Two spinless fermions in a triple well, in one dimension

Two spinless fermions (ħ = m = 1) move in the continuum on the whole line, in the potential v(x) = −2 exp(−(x + 2.5)²/0.5625) − 2 exp(−x²/0.5625) − 2 exp(−(x − 2.5)²/0.5625). They have the softened dipolar repulsion w(r) = 1/(r² + 1)^(3/2). E is the lowest level, and E′ the second level.

Bounds, including those on v and orbital energies, are rounded outwards (lower ones down, upper ones up). Gaps come from the printed numbers.

Cutting the line at ±9 with Neumann conditions can only lower E, and v ≥ −0.001 outside. With one or two particles out there, their repulsion dropped and the rest bounded as below, the energy is at least −1.137 − 0.001 = −1.138 or −2 × 0.001 = −0.002. So a lower bound for |x| < 9 holds on the whole line, up to −1.138.

Inside the cuts, orbitals 1 to 6 have energies of at least −1.1365, −1.0081, −0.8386, 0.0212, 0.0304, 0.1586. Dropping w gives E ≥ −1.1365 − 1.0081 = −2.1446.

A preliminary trial state gives E ≤ −2.1. Bazley's inequality w ≥ P[P(w + c)⁻¹P]⁻¹P − c holds for any projection P and shift c > 0. If P keeps the orbital products with energy under the cutoff −2.1 + c, all others stay at or above −2.1, and a finite matrix gives the bound. For the orbitals (1,2) alone, ⟨w⟩ ≈ 0.200 − 0.157 ≈ 0.043 would become 1/4.302 − 0.2 ≈ 0.032 at c = 0.2. The cutoff −1.9 keeps (1,2) and (1,3), where 1/(w + 0.2) ≈ [[4.302, 0], [0, 3.819]]. From unrounded entries and orbital energies, H becomes [[−2.11205, 0], [0, −1.91321]], which gives −2.113. The best trial state's main configurations in the first eight orbitals have these uncertified weights.
orbitals | energy | in that matrix's lowest state | in the best trial state (hard-wall orbitals)
(1,2) | −1.1365 − 1.0081 = −2.1446 | 1.0000 | 0.9857
(2,3) | −1.0081 − 0.8386 = −1.8467 | left out | 0.0136
(3,6) | −0.8386 + 0.1586 = −0.6800 | left out | 0.0002
(3,4) | −0.8386 + 0.0212 = −0.8174 | left out | 0.0002
all others | – | under 0.0005 | 0.0003

Rayleigh–Ritz with walls at ±9 gives upper bounds, and gaps are relative to w's effect, 0.0376.
c | cutoff | Neumann states | lower | upper | gap | time
0.2 | −1.9 | 2 | −2.113 | −2.100 | 35% | 20 ms
1 | −1.1 | 5 | −2.1079 | −2.1057 | 5.9% | 20 ms
1.5 | −0.6 | 15 | −2.1074 | −2.1062 | 3.2% | 20 ms
3 | 0.9 | 47 | −2.10707 | −2.10684 | 0.61% | 30 ms
10 | 7.9 | 230 | −2.1069967 | −2.1069920 | 0.013% | 60 ms
So −2.1069967 ≤ E ≤ −2.1069920. Removing one particle leaves one particle in [−1.13649, −1.13648], costing 0.9705020 to 0.9705167.

The same method encloses the other states.
state | bound without w (inside the cuts) | main orbitals and weight | lower | upper | minus E
second level | −1.9751 | (1,3), over 99% | −1.900244 | −1.900231 | [0.2067480, 0.2067657]
third level | −1.8467 | (2,3), 98% | −1.792404 | −1.792391 | [0.3145880, 0.3146057]

Other repulsions give:
w | E | E′ − E
0.1/(r² + 1)^(3/2) | [−2.14023, −2.14022] | [0.17302, 0.17304]
0.25/(r² + 1)^(3/2) | [−2.13405, −2.13404] | [0.17844, 0.17846]
0.5/(r² + 1)^(3/2) | [−2.12437, −2.12436] | [0.18769, 0.18771]
1.5/(r² + 1)^(3/2) | [−2.09183, −2.09182] | [0.22629, 0.22631]